Confining the equilibrium size of ¹Σ⁺ in two electrons on charges 1, 1, 1/3 and 1/3 (line)

Two electrons move in the continuum around fixed point charges: X(1), X(2), X(3) and X(4) lie on a line in that order, with spacing R. In atomic units Ĥ = h₁ + h₂ + 1/r₁₂ + C/R, with h = −∇²/2 − 1/r_X(1) − 1/r_X(2) − (1/3)/r_X(3) − (1/3)/r_X(4). Here C/R is the centres' exact repulsion, so C is (1/9)/1 + (1/3)/1 + 1/1 + 2·(1/3)/2 + (1/3)/3 ≈ 1.889. The point group is C∞v, of whose rotations about the z axis only multiples of 45° are used to sort the states. E(R) is the lowest level in ¹Σ⁺ (totally symmetric). Where is its minimum, with the shape held fixed?

Bounds are rounded outwards (lower ones down, upper ones up), C is rounded down in the bound for small R, and each chord's constant term comes from its rounded slope. Gaps and percentages come from the printed numbers, and the gaps are rounded up.

At each size, h is replaced by certified lower bounds on its levels, and 1/r₁₂ by the smaller (Q r₁₂ Q)⁻¹ on a set Q of orbital pairs. That is Bazley's lower bound on E, and it also gives a ρ below the next level. A normalized ψ of K correlated Gaussians gives the upper bound λ, with residual r = (Ĥ − λ)ψ. For a shift c that makes Ĥ + c positive, (Ĥ − E)(Ĥ − ρ)/(Ĥ + c) ≥ 0. This weighted form of Temple's inequality puts E within the gap μ(ρ + c)/(ρ − λ) of λ, for a certified μ ≥ ⟨r|(Ĥ + c)⁻¹|r⟩, rounded up far enough to cover the rounding of λ. An uncertified scan with a small basis locates the well and guides the choice of sizes. At R = 1.62, where ρ = −0.703 and c = 3.535:

K | λ | weighted gap
8 | −1.087 | 0.0229·2.832/0.384 ≤ 0.169
16 | −1.0955 | 0.00709·2.832/0.3925 ≤ 0.0512
32 | −1.09823 | 0.00130·2.832/0.39523 ≤ 0.00932
64 | −1.09869 | 0.000183·2.832/0.39569 ≤ 0.00131
128 | −1.098763 | 1.79×10⁻⁵·2.832/0.395763 ≤ 0.000129
256 | −1.0987696 | 1.81×10⁻⁶·2.832/0.3957696 ≤ 0.0000130

The well's lowest upper bound is U = −1.0987696, at R = 1.62. Other sizes, each with its own c, can do with fewer Gaussians where they lie well above that:

R | Bazley | ρ | K | λ | weighted gap | best lower bound L | seconds
0.85 | −0.9014 | −0.170 | 32 | −0.86776 | 0.00127·3.908/0.69776 ≤ 0.00712 | −0.87488 | 6.6
1.33 | −1.1069 | −0.607 | 64 | −1.08292 | 0.000182·3.073/0.47592 ≤ 0.00118 | −1.08410 | 9.1
1.52 | −1.1201 | −0.678 | 128 | −1.097319 | 1.88×10⁻⁵·2.98/0.419319 ≤ 0.000134 | −1.097453 | 14
1.585 | −1.1204 | −0.694 | 256 | −1.0986208 | 1.92×10⁻⁶·2.815/0.4046208 ≤ 0.0000134 | −1.0986342 | 44
1.605 | −1.1201 | −0.699 | 256 | −1.0987487 | 1.75×10⁻⁶·2.825/0.3997487 ≤ 0.0000124 | −1.0987611 | 49
1.62 | −1.1202 | −0.703 | 256 | −1.0987696 | 1.81×10⁻⁶·2.832/0.3957696 ≤ 0.0000130 | −1.0987826 | 43
1.63 | −1.1200 | −0.705 | 256 | −1.0987496 | 1.97×10⁻⁶·2.837/0.3937496 ≤ 0.0000142 | −1.0987638 | 43
1.648 | −1.1201 | −0.708 | 256 | −1.0986483 | 1.77×10⁻⁶·2.846/0.3906483 ≤ 0.0000129 | −1.0986612 | 39
1.71 | −1.1188 | −0.721 | 256 | −1.0977161 | 1.88×10⁻⁶·2.875/0.3767161 ≤ 0.0000144 | −1.0977305 | 50
1.9 | −1.1086 | −0.746 | 128 | −1.090645 | 1.97×10⁻⁵·2.6/0.344645 ≤ 0.000149 | −1.090794 | 18
2.5 | −1.0654 | −0.776 | 64 | −1.05244 | 0.000182·2.429/0.27644 ≤ 0.00160 | −1.05404 | 10
4 | −1.0011 | −0.772 | 16 | −0.9879 | 0.00381·2.396/0.2159 ≤ 0.0423 | −1.0011 | 8.0
7 | −0.9856 | −0.703 | 8 | −0.9810 | 0.00650·2.608/0.2780 ≤ 0.0610 | −0.9856 | 8.3
12 | −0.9914 | −0.661 | 8 | −0.9874 | 0.00633·2.762/0.3264 ≤ 0.0536 | −0.9914 | 7.3
21 | −0.9961 | −0.650 | 8 | −0.9914 | 0.00632·2.841/0.3414 ≤ 0.0526 | −0.9961 | 15

Scaling lengths by R turns R²Ĥ into a kinetic energy plus R times a fixed potential, so R²E is concave and lies above its chords. Between sizes a and b, R²(E − U) is therefore at least its own chord less |U|(R − a)(b − R). Give each size with L > U the reach w = R√((L − U)/|U|), rounded down. By Cauchy–Schwarz, E stays above U between two sizes whose reaches add up to more than the step between them:

R | L − U | w | w + next w, against the step
0.85 | 0.2238896 | 0.383 | 0.536 > 0.48
1.33 | 0.0146696 | 0.153 | 0.2056 > 0.19
1.52 | 0.0013166 | 0.0526 | 0.0701 > 0.065
1.585 | 0.0001354 | 0.0175 | 0.02196 > 0.02
1.605 | 0.0000085 | 0.00446 | —
1.62 | −0.0000130 | no reach | —
1.63 | 0.0000058 | 0.00374 | 0.02004 > 0.018
1.648 | 0.0001084 | 0.0163 | 0.0688 > 0.062
1.71 | 0.0010391 | 0.0525 | 0.2135 > 0.19
1.9 | 0.0079756 | 0.161 | 0.665 > 0.6
2.5 | 0.0447296 | 0.504 | 1.694 > 1.5
4 | 0.0976696 | 1.19 | 3.43 > 3
7 | 0.1131696 | 2.24 | 5.99 > 5
12 | 0.1073696 | 3.75 | 10.16 > 9
21 | 0.1026696 | 6.41 | —

For small R, uniting the centres and dropping the electrons' repulsion (1s², charge 8/3) gives E ≥ −64/9 + 1.8888/R, which is at least 2.33 up to R = 0.2. Its reach there is 0.353, and 0.736 > 0.65 joins it to R = 0.85. Over R ≤ 21, then, E is lowest between R = 1.605 and 1.63 (±0.77%), which proves a local minimum. The chords there, rounded down to R²E ≥ 2.8629261 − 3.5472662R and 2.8933535 − 3.5660485R, keep E above −1.098797 and −1.098786, so that minimum is in [−1.098797, −1.0987696]. E is at least −0.9856 at R = 7 and down to −0.9914 or less at 21, so a barrier separates the well from the latter size. Scaling a trial function of kinetic energy T from its own size a gives E(R) ≤ T(a/R)² + (λ − T)(a/R). That is weakest between R = 4 and 7, where T = 0.9251 and 0.9955, and keeps E below −0.902 all the way. So the barrier is between 0.1131696 and 0.196797 high. The minimum is between 0.0987696 and 0.098797 below separated centres with one 1s electron on a charge 1 and one 1s electron on another charge 1 (−1/2 − 1/2 = −1), a depth known to ±0.014%. Other ways of breaking up, or of changing shape, may lie lower. Bazley's bounds alone first exceed U at R = 0.85 and 2.5, going outwards.